Which solvable potential comes closest to the Cornell potential for bottomonium?

In the continuum in three dimensions, H = −0.2∇² + V(r), in GeV and GeV⁻¹, for two quarks of mass 5, with V(r) = −0.6/r + 0.15r. With n radial nodes, bound the levels (n = 0, ℓ = 1), (n = 1, ℓ = 0), (n = 0, ℓ = 2) and (n = 1, ℓ = 1) by pointwise comparison with solvable potentials. Errors, in brackets, are relative to the kinetic energy.

Bounds are rounded outwards (lower ones down, upper ones up). Errors and the gap come from the printed numbers.

Let U be V plus the centrifugal term. If U − W ≥ c everywhere, min–max puts each level above c plus W's level, and U − W ≤ c puts it below. Each c is proved in interval arithmetic, for rounded parameters. Only some of the forms tried are listed. On each side the last is the best, leaving aside any that barely improves on a simpler one. Errors are measured from the middle of the node count's interval.

For n = 0, ℓ = 1, U = −0.6/r + 0.15r + 0.4/r², and a validated node count gives 0.22816 < E < 0.22817, with a kinetic energy near 0.331.
- The Coulomb form, W = 0.2[s(s − 1)/r² − b/r], has the level 0.2[−b²/(2n + 2s)²]. With s = 2 and b = 4.96: W = 0.4/r² − 0.992/r and U − W ≥ 0.4849, tightest at r ≈ 1.6. Adding 0.2[−(4.96/4)²] ≈ −0.3075 gives E ≥ 0.177 (15%).
- The Pöschl–Teller form, W = 0.2[α²s(s − 1)/sinh²(αr) − α²b(b + 1) sech²(αr)], has the level 0.2[−α²(b − s − 2n)²] if b > s + 2n. With α = 0.45, s = 1.54 and b = 4.01: W = 0.0336798/sinh²(0.45r) − 0.81364905 sech²(0.45r) and U − W ≥ 0.4611, tightest at r ≈ 0.88 and 2.3. Adding 0.2[−(0.45·2.47)²] ≈ −0.2471 gives E ≥ 0.214 (4.3%).
- From below, the search found no gain from moving s away from 2 in the Coulomb form.
- The oscillator form, W = 0.2[s(s − 1)/r² + b²r²], has the level 0.2[b(4n + 2s + 1)]. With s = 2 and b = 0.604: W = 0.4/r² + 0.0729632r² and U − W ≤ −0.2917, tightest at r ≈ 2.0. Adding 0.2[0.604·5] ≈ 0.6040 gives E ≤ 0.313 (26%).
- The trigonometric Rosen–Morse form, W = 0.2[s(s − 1)α²/sin²(αr) − bα cot(αr)], has the level 0.2[−b²/(2n + 2s)² + α²(n + s)²] inside a wall at π/α. With α = 0.5, s = 2.16 and b = 4.37: W = 0.12528/sin²(0.5r) − 0.437 cot(0.5r) and U − W ≤ 0.20515, tightest at r ≈ 0.97 and 2.4. Adding 0.2[1.08² − (4.37/4.32)²] ≈ 0.02862 gives E ≤ 0.2338 (1.7%).
- From above, the search found no gain from moving s away from 2 in the oscillator form.
The gap is 6.0%. This is how far the two best curves lie from U:
r | 0.65 | 1.1 | 1.8 | 2.6 | 3.6
probability inside r | 2% | 14% | 51% | 85% | 98%
Pöschl–Teller, below | 0.0253 | 0.0051 | 0.0064 | 0.0022 | 0.0554
trigonometric Rosen–Morse, above | 0.0158 | 0.0008 | 0.0024 | 0.0004 | 0.0350

For n = 1, ℓ = 0, U = −0.6/r + 0.15r, and a validated node count gives 0.3040 < E < 0.3041, with a kinetic energy near 0.383.
- Pöschl–Teller, with α = 0.91, s = 0.63 and b = 3.16: W = −0.038606022/sinh²(0.91r) − 2.177174272 sech²(0.91r) and U − W ≥ 0.2134, tightest at r ≈ 0.16 and 2.2. Adding 0.2[−(0.91·0.53)²] ≈ −0.0465 gives E ≥ 0.166 (36%).
- Coulomb, with s = 1 and b = 4.98: W = −0.996/r and U − W ≥ 0.4874, tightest at r ≈ 1.6. Adding 0.2[−(4.98/4)²] ≈ −0.3100 gives E ≥ 0.177 (33%).
- Oscillator, with s = 1 and b = 0.451: W = 0.0406802r² and U − W ≤ −0.1132, tightest at r ≈ 2.8. Adding 0.2[0.451·7] ≈ 0.6314 gives E ≤ 0.519 (56%).
- Trigonometric Rosen–Morse, with α = 0.59, s = 1.05 and b = 3.4: W = 0.00365505/sin²(0.59r) − 0.4012 cot(0.59r) and U − W ≤ 0.1705, tightest at r ≈ 0.28 and 2.6. Adding 0.2[1.2095² − (3.4/4.1)²] ≈ 0.1550 gives E ≤ 0.326 (5.7%).

For n = 0, ℓ = 2, U = −0.6/r + 0.15r + 1.2/r², and a validated node count gives 0.47073 < E < 0.47074, with a kinetic energy near 0.325.
- Coulomb, with s = 3 and b = 7.44: W = 1.2/r² − 1.488/r and U − W ≥ 0.7299, tightest at r ≈ 2.4. Adding 0.2[−(7.44/6)²] ≈ −0.3075 gives E ≥ 0.422 (15%).
- Pöschl–Teller, with α = 0.25, s = 2.47 and b = 8.32: W = 0.04538625/sinh²(0.25r) − 0.96928 sech²(0.25r) and U − W ≥ 0.89391, tightest at r ≈ 1.7 and 3.3. Adding 0.2[−(0.25·5.85)²] ≈ −0.42778 gives E ≥ 0.4661 (1.4%).
- Oscillator, with s = 3 and b = 0.45: W = 1.2/r² + 0.0405r² and U − W ≤ −0.1118, tightest at r ≈ 2.8. Adding 0.2[0.45·7] ≈ 0.6300 gives E ≤ 0.519 (15%).
- Trigonometric Rosen–Morse, with α = 0.37, s = 3.4 and b = 6.67: W = 0.2234208/sin²(0.37r) − 0.49358 cot(0.37r) and U − W ≤ 0.35029, tightest at r ≈ 1.6 and 3.3. Adding 0.2[1.258² − (6.67/6.8)²] ≈ 0.12409 gives E ≤ 0.4744 (1.1%).

For n = 1, ℓ = 1, U = −0.6/r + 0.15r + 0.4/r², and a validated node count gives 0.5604 < E < 0.5605, with a kinetic energy near 0.366.
- Coulomb, with s = 2 and b = 7.42: W = 0.4/r² − 1.484/r and U − W ≥ 0.7282, tightest at r ≈ 2.4. Adding 0.2[−(7.42/6)²] ≈ −0.3059 gives E ≥ 0.422 (38%).
- Pöschl–Teller, with α = 0.3, s = 1.48 and b = 7.27: W = 0.0127872/sinh²(0.3r) − 1.0822122 sech²(0.3r) and U − W ≥ 0.7975, tightest at r ≈ 0.86 and 3.7. Adding 0.2[−(0.3·3.79)²] ≈ −0.2586 gives E ≥ 0.538 (6.1%).
- Oscillator, with s = 2 and b = 0.381: W = 0.4/r² + 0.0290322r² and U − W ≤ −0.0019, tightest at r ≈ 3.4. Adding 0.2[0.381·9] ≈ 0.6858 gives E ≤ 0.684 (34%).
- Trigonometric Rosen–Morse, with α = 0.4, s = 2.3 and b = 5.53: W = 0.09568/sin²(0.4r) − 0.4424 cot(0.4r) and U − W ≤ 0.3666, tightest at r ≈ 0.91 and 3.9. Adding 0.2[1.32² − (5.53/6.6)²] ≈ 0.2081 gives E ≤ 0.575 (4.0%).

By these comparisons, the step from (n = 0, ℓ = 1) up to (n = 1, ℓ = 0) is between −0.06 and 0.12, which leaves their order open.